The best shape of cluster for the spinless t–V model on the Kekulé honeycomb lattice at n = 1/2

Spinless fermions move on an infinite two-dimensional lattice with sites A, B, C, D, E and F in each cell. Each cell's bonds, with the far end's cell offset in brackets, are of two types:
  α (in hexagons): A–B, A–F, B–C, C–D, D–E, E–F, with t = 1, V = 1.5
  β (between hexagons): A–D(1,0), B–E(0,1), F–C(1,−1), with t = 0.5, V = 0.75
Each site has three bonds.

  H = Σ_bonds [−t T_ij + V q_i q_j],

with T_ij = c†_i c_j + h.c. and q_i = n_i − ½. There are n = 1/2 fermions per site, or 3 per cell, and e is the ground-state energy per site.

Which of these clusters of six sites gives the highest lower bound on e? Sites are named by position, so B10 is site B of cell (1,0).
  (a) A01 B01 E02 B10 D11 E11
  (b) A01 B01 F01 E02 F02 C10
  (c) A00 B00 A01 F01 C10 D10
  (d) A00 B00 C00 A01 E01 F01
  (e) A00 B00 C00 D00 D01 E01
  (f) A00 B00 C00 D00 E00 E01
  (g) A00 B00 C00 D00 F00 E01
  (h) A00 B00 C00 D01 E01 F01
  (i) A00 B00 E01 F01 C10 D10

Bounds are rounded outwards (lower ones down, upper ones up). Gaps come from the printed numbers.

Averaging a ground state over the lattice's symmetries keeps its energy and gives equivalent terms equal means. All sites are equivalent. So if a cluster operator h has the same total coefficient, for each type of term, as one cell of H, then 6e = ⟨h⟩, which is at least the lowest level λ of h over all sectors of particle number. Particle–hole symmetry makes a chemical potential unnecessary. A cluster's means refer to the lowest state of h, or to a mixture if there are several. A cell has six α bonds and three β bonds, so with the sites numbered as listed, equal weights are:
cluster | bonds | shape | weight of a bond (α, β) | of a site
(a) | α 12 56, β 15 23 46 | path | 3, 1 | 1
(b) | α 12 13 45, β 24 36 | path | 2, 3/2 | 1
(c) | α 12 34 56, β 16 45 | path | 2, 3/2 | 1
(d) | α 12 23 46 56, β 25 | tree | 3/2, 3 | 1
(e) | α 12 23 34 56, β 26 | tree | 3/2, 3 | 1
(f) | α 12 23 34 45, β 26 | tree | 3/2, 3 | 1
(g) | α 12 15 23 34, β 26 | tree | 3/2, 3 | 1
(h) | α 12 23 45 56, β 25 | tree | 3/2, 3 | 1
(i) | α 12 34 56, β 16 23 45 | 6-ring | 2, 1 | 1

Upper bounds come from trial states. Uncorrelated sites, filled at random, have energy 0. A Hartree–Fock state (densities that differ by up to 0.35 on equivalent sites) gives e ≤ −0.8552. Separate strips holding 8/9 of the bonds, in matrix-product states of bond dimension 50, give e ≤ −0.8741. A gap is the distance from a lower bound to −0.8741, relative to the energy 0.8741 gained over the uncorrelated sites.

N lists the particle numbers in one optimal mixture, with uncertified probabilities.
cluster | equal weights | optimized weights | gap | N | seconds
(a) | −1.3895 | −1.3879 | 59% | 3 | <0.1
(b) | −1.2103 | −1.0887 | 25% | 3 | <0.1
(c) | −1.3933 | −1.3879 | 59% | 3 | <0.1
(d) | −0.9975 | −0.9747 | 12% | 2 (0.487), 3 (0.023), 4 (0.487), others (0.003) | <0.1
(e) | −1.1357 | −0.9679 | 11% | 1 (0.01), 2 (0.08), 3 (0.82), 4 (0.08), 5 (0.01) | <0.1
(f) | −0.9975 | −0.9545 | 9.2% | 2 (0.50), 4 (0.50) | 0.1
(g) | −1.1357 | −0.9631 | 10% | 3 | <0.1
(h) | −0.9657 | −0.9657 | 10% | 3 | <0.1
(i) | −1.3879 | −1.3879 | 59% | 3 | <0.1

Cluster (f) is best after optimization, while with equal weights (h) is best. More bonds do not settle it: (i) has 6, against 5 in (f). Reweighting helps (g) most, by 0.1726.

The weights of (g) round to
  h = −5.27(T_12 + T_23)/2 − 0.73(T_15 + T_34)/2 − 1.5 T_26 + 9.72(q_1 q_2 + q_2 q_3)/2 − 0.72(q_1 q_5 + q_3 q_4)/2 + 2.25 q_2 q_6.
With 0, 1, 2, … fermions the lowest levels are about 2.81, −5.70, −5.759, −5.778, −5.759, −5.70, 2.81. The proved minimum gives e ≥ −5.7785/6 ≥ −0.9631.

For (f), h is the sum over rows of the coefficient times the average of the operators.
operators | equal share | mean at equal shares (uncertified) | optimized coefficient, rounded
T_ij on α bonds, total −6:
  T_12 | 1/4 | 0.57 | −2.02
  T_23 | 1/4 | 0.42 | −2.8
  T_34 | 1/4 | 0.55 | −0.4
  T_45 | 1/4 | 0.77 | −0.78
q_i q_j on α bonds, total 9:
  q_1 q_2 | 1/4 | −0.15 | 2.95
  q_2 q_3 | 1/4 | −0.11 | 3.05
  q_3 q_4 | 1/4 | −0.13 | 3.66
  q_4 q_5 | 1/4 | −0.18 | −0.66
The terms that leave no choice add −1.5 T_26 + 2.25 q_2 q_6.
The levels are about 2.81, −4.42, −5.727, −5.709, −5.727, −4.42, 2.81. The proved minimum gives e ≥ −5.7270/6 = −0.9545. Equal weights let ⟨T_45⟩ exceed ⟨T_23⟩ by 0.35, and the optimum brings both to about 0.59.

The gap 0.0804 of (f) splits among the terms of H by the difference of their uncertified means:
term | coefficient per site | mean in the bound | in the best trial state | part of the gap
T_ij on α bonds | −1 | 0.5938 | 0.6293 | −0.036
T_ij on β bonds | −0.25 | 0.4055 | 0.1035 | 0.076
q_i q_j on α bonds | 1.5 | −0.1466 | −0.1413 | 0.008
q_i q_j on β bonds | 0.375 | −0.1054 | −0.0189 | 0.032

Two shapes can share H, each adding its own λ. Pairing (f) with (h) gives −0.9543, and pairing it with (a), (b), (c), (d), (e), (g) or (i) gains nothing at this precision.

Result: −0.9543 ≤ e ≤ −0.8741, a gap of 9.2%. The lower bound comes from pairing (f) with (h), by a separate certificate that is not shown. The best mean-field energy found, −0.8552, is too high by 0.0189 to 0.0991.

With V tripled, the optimized bounds become (a) −2.1539, (b) −1.7499, (c) −2.1539, (d) −1.6645, (e) −1.6366, (f) −1.6334, (g) −1.6302, (h) −1.6445 and (i) −2.1539, so now (g) is best.